Bounds from closed walks for the mass-imbalanced Hubbard model on a two-dimensional net with four-rings and two sites per cell at n = 1

Spin-½ electrons move on an infinite two-dimensional lattice with sites A and B in each cell. Each cell's bonds, with the far end's cell offset in brackets, are of two types:
  α: A–B, A–B(0,1)
  β: B–B(1,0), B–B(1,1)
Coordination numbers are 2 for A, and 6 for B.

  H = Σ_bonds [−t↑ T↑_ij − t↓ T↓_ij] + Σ_sites U d_i,

with T↑_ij = c†_i↑ c_j↑ + h.c., T↓_ij = c†_i↓ c_j↓ + h.c., n_i = n_i↑ + n_i↓ and d_i = n_i↑ n_i↓. Here t↑ = 1, t↓ = 0.6 and U = 12. There is n = 1 electron per site, with any magnetization, and e is the ground-state energy per site. What do closed walks prove about e and ⟨d⟩?

Bounds are rounded outwards (lower ones down, upper ones up). Gaps come from the printed bounds, as does the percentage after “at least”, which is rounded down.

The Langer–Mattis bound. The lattice is bipartite, so averaging over particle–hole conjugation makes every ⟨n_iσ⟩ = ½. Then b_iσ = (2n_i,−σ − 1)c_iσ has {b, b†} = 1 and ⟨{c, b†}⟩ = 0, so c and b obey Pauli's principle as two orbitals would. Since d = (c†b + b†c)/4 + n_σ/2, H is quadratic in them apart from U/4 per site, and a level ε of the spin-up hopping matrix gives the block [[ε, 1.875], [1.875, 0]] for spin up and 0.6 times that for spin down, with U shared in the ratio of the hoppings. Filling the negative levels gives
  e ≥ 3 − avg √(0.64ε² + 9),
where avg is the mean over that matrix's spectrum. The Fermi sea of the mean hopping in a staggered magnetic field ±Δ has ⟨d_i⟩ = ¼ − m_i², m_i being its staggered shift of ⟨n_i↑⟩. With |U|m² ≥ 2Δm − Δ²/|U|,
  e ≤ 3 + Δ²/12 − avg √(0.64ε² + Δ²).

At wave vector k the levels solve ε² + (2 cos k₁ + 2 cos(k₁ + k₂))ε − 2 − 2 cos k₂ = 0. Let w count the walks of j steps to each site. Then Σw², averaged over the start, is M_2j = avg ε^2j.
  From A, by j:
    1: 1 on B, B(0,1). Σw² = 2.
    2: 2 on B(−1,0), A, B(1,1); 1 on B(−1,−1), B(−1,1), A(0,−1), A(0,1), B(1,0), B(1,2). Σw² = 18.
    3: 9 on B, B(0,1); 3 on B(−2,−1), B(−2,0), A(−1,−1), A(−1,0), B(0,−1), B(0,2), A(1,0), A(1,1), B(2,1), B(2,2); 1 on B(−2,−2), B(−2,1), A(−1,−2), A(−1,1), A(1,−1), A(1,2), B(2,0), B(2,3). Σw² = 260.
    4: 30 on B(−1,0), B(1,1); 20 on 4 sites; 18 on A; 12 on A(0,−1), A(0,1); 6 on 4 sites; 5 on 4 sites; 4 on 8 sites; 3 on A(0,−2), A(0,2); 1 on 8 sites. Σw² = 4410.
    5: 130 on B, B(0,1); 70 on 4 sites; 65 on B(0,−1), B(0,2); 50 on 4 sites; 35 on 4 sites; 25 on 4 sites; 13 on B(0,−2), B(0,3); 10 on 8 sites; 7 on 4 sites; 5 on 12 sites; 1 on 8 sites. Σw² = 80892.
  From B, by j:
    1: 1 on B(−1,−1), B(−1,0), A(0,−1), A, B(1,0), B(1,1). Σw² = 6.
    2: 6 on B; 3 on B(0,−1), B(0,1); 2 on B(−2,−1), A(−1,−1), A(1,0), B(2,1); 1 on B(−2,−2), B(−2,0), A(−1,−2), A(−1,0), A(1,−1), A(1,1), B(2,0), B(2,2). Σw² = 78.
    3: 15 on 4 sites; 9 on A(0,−1), A; 5 on 4 sites; 3 on 10 sites; 1 on 8 sites. Σw² = 1260.
    4: 78 on B; 52 on B(0,−1), B(0,1); 42 on B(−2,−1), B(2,1); 30 on A(−1,−1), A(1,0); 28 on 4 sites; 20 on 4 sites; 13 on B(0,−2), B(0,2); 7 on 4 sites; 6 on 4 sites; 5 on 4 sites; 4 on 8 sites; 1 on 8 sites. Σw² = 22470.
    5: 250 on 4 sites; 130 on A(0,−1), A; 125 on 4 sites; 90 on 4 sites; 70 on 4 sites; 65 on A(0,−2), A(0,1); 45 on 4 sites; 35 on 4 sites; 25 on 4 sites; 13 on A(0,−3), A(0,2); 10 on 8 sites; 9 on 4 sites; 7 on 4 sites; 5 on 8 sites; 1 on 8 sites. Σw² = 424116.
Carried on to j = 6, this gives M_2 = (2 + 6)/2 = 4, M_4 = (18 + 78)/2 = 48, M_6 = (260 + 1260)/2 = 760, M_8 = (4410 + 22470)/2 = 13440, M_10 = 252504 and M_12 = 4930464.

In x = ε², the square root has negative even derivatives and positive odd ones. So Gauss's quadrature overestimates its mean, and Radau's, with an extra node at x = 0, underestimates it.
  One Gauss node, at M_2: e ≥ 3 − √(0.64 × 4 + 9) ≥ −0.4000.
  One Radau node, at M_4/M_2 = 12 with weight M_2²/M_4 = 1/3, and Δ = 5.8: 3 + 841/300 − (2/3) × 5.8 − (1/3)√(0.64 × 12 + 33.64) gives e ≤ −0.2060.
More nodes are zeros of the orthogonal polynomials P_(j+1) = εP_j − a_j P_(j−1), with a_j = 4, 8, 5.75, 527/92, 76796/12121, ≈5.3890. Numbers marked ≈ are rounded from exact fractions, which the later steps use. An equation with ≈ has rounded coefficients, and the nodes solve the exact one. Each sum is of weight × square root, and its bound is certified from unrounded values.
  Gauss, to M_6: 4x² − 71x + 92 = 0 at 1.40736 and 16.34264; 0.82641 × 3.14654 + 0.17359 × 4.41127 ≈ 3.36608, so e ≥ −0.3661.
  Radau, to M_8, Δ = 5.8: 23x² − 540x + 2110 = 0 at 4.95179 and 18.52648; 0.49953 × 5.80000 + 0.38837 × 6.06705 + 0.11210 × 6.74514 ≈ 6.00966, so e ≤ −0.2063.
  Gauss, to M_10: 527x³ − 15712x² + 107613x − 76796 = 0 at 0.80589, 9.06842 and 19.93973; 0.71343 × 3.08476 + 0.21056 × 3.84757 + 0.07601 × 4.66491 ≈ 3.36548, so e ≥ −0.3655.
  Radau, to M_12, Δ = 5.8: x³ − 35.203x² + 330.72x − 640.11 ≈ 0 at 2.60371, 11.84610 and 20.75328; 0.38581 × 5.80000 + 0.40894 × 5.94192 + 0.14868 × 6.42040 + 0.05657 × 6.84997 ≈ 6.00967, so e ≤ −0.2063.
Walks of 16, 24 or 32 steps give −0.3655 ≤ e ≤ −0.2063, in <0.1 s. By Radau's rule the lower formula is at most −0.3654.

Anderson's bound instead spreads one cell of H − μN over equivalent terms of an operator h on the sites A00 B00 B01 A10 B10 B11, numbered from 1, and takes its lowest level over all particle numbers. Sites are named by position, so B10 is site B of cell (1,0). The best weights, at μ = 6, round to
  h = −0.81(T↓_12 + T↓_46)/2 − 0.39(T↓_13 + T↓_45)/2 − 0.61(T↓_25 + T↓_36)/2 − 0.59 T↓_26 − 1.3(T↑_12 + T↑_46)/2 − 0.7(T↑_13 + T↑_45)/2 − 1.01(T↑_25 + T↑_36)/2 − 0.99 T↑_26 + 12(d_1 + d_4)/2 + 11.44(d_2 + d_6)/2 + 0.56(d_3 + d_5)/2 − 6(n_1 + n_4)/2 − 5.72(n_2 + n_6)/2 − 0.28(n_3 + n_5)/2.
With 0, 1, 2, … electrons the lowest levels are about 0.00, −4.29, −7.59, −10.36, −12.48, −12.74, −12.914, −12.74, −12.48, −10.36, −7.59, −4.29, 0.00. The proved minimum gives e ≥ [−12.9143 + 6 × 2]/2 ≥ −0.4572.
Below, U varies, and the best bounds' gap is relative to |upper bound|.
U | Langer–Mattis | cluster | upper bound | gap
3 | −0.7908 | −1.0863 | −0.6228 | 27%
6 | −0.5776 | −0.7761 | −0.3804 | 52%
12 | −0.3655 | −0.4572 | −0.2063 | 77%
24 | −0.2034 | −0.2393 | −0.1057 | 92%
48 | −0.1053 | −0.1210 | −0.0531 | 98%
The cluster is better in no row. At large U the two formulas tend to −5.12/|U| and −2.56/|U|.

At U = 12, a Hartree–Fock state in a doubled cell (local spins up to 0.49, hardly any net spin) improves the upper bound to −0.2167, so at least 6% of the gap between the two 32-step bounds lies on the upper side. Thus −0.3655 ≤ e ≤ −0.2167. The lower bound comes from walks of 32 steps, by a separate certificate that is not shown. Since e is concave in U with slope ⟨d⟩, the chord to U = 48 gives ⟨d⟩ ≥ (−0.1053 + 0.2167)/36 ≥ 0.003, and that to U = 6 gives ⟨d⟩ ≤ (−0.2167 + 0.5776)/6 ≤ 0.061. Uncertified, the lower formula's slope is 0.023, and the best trial state has 0.017.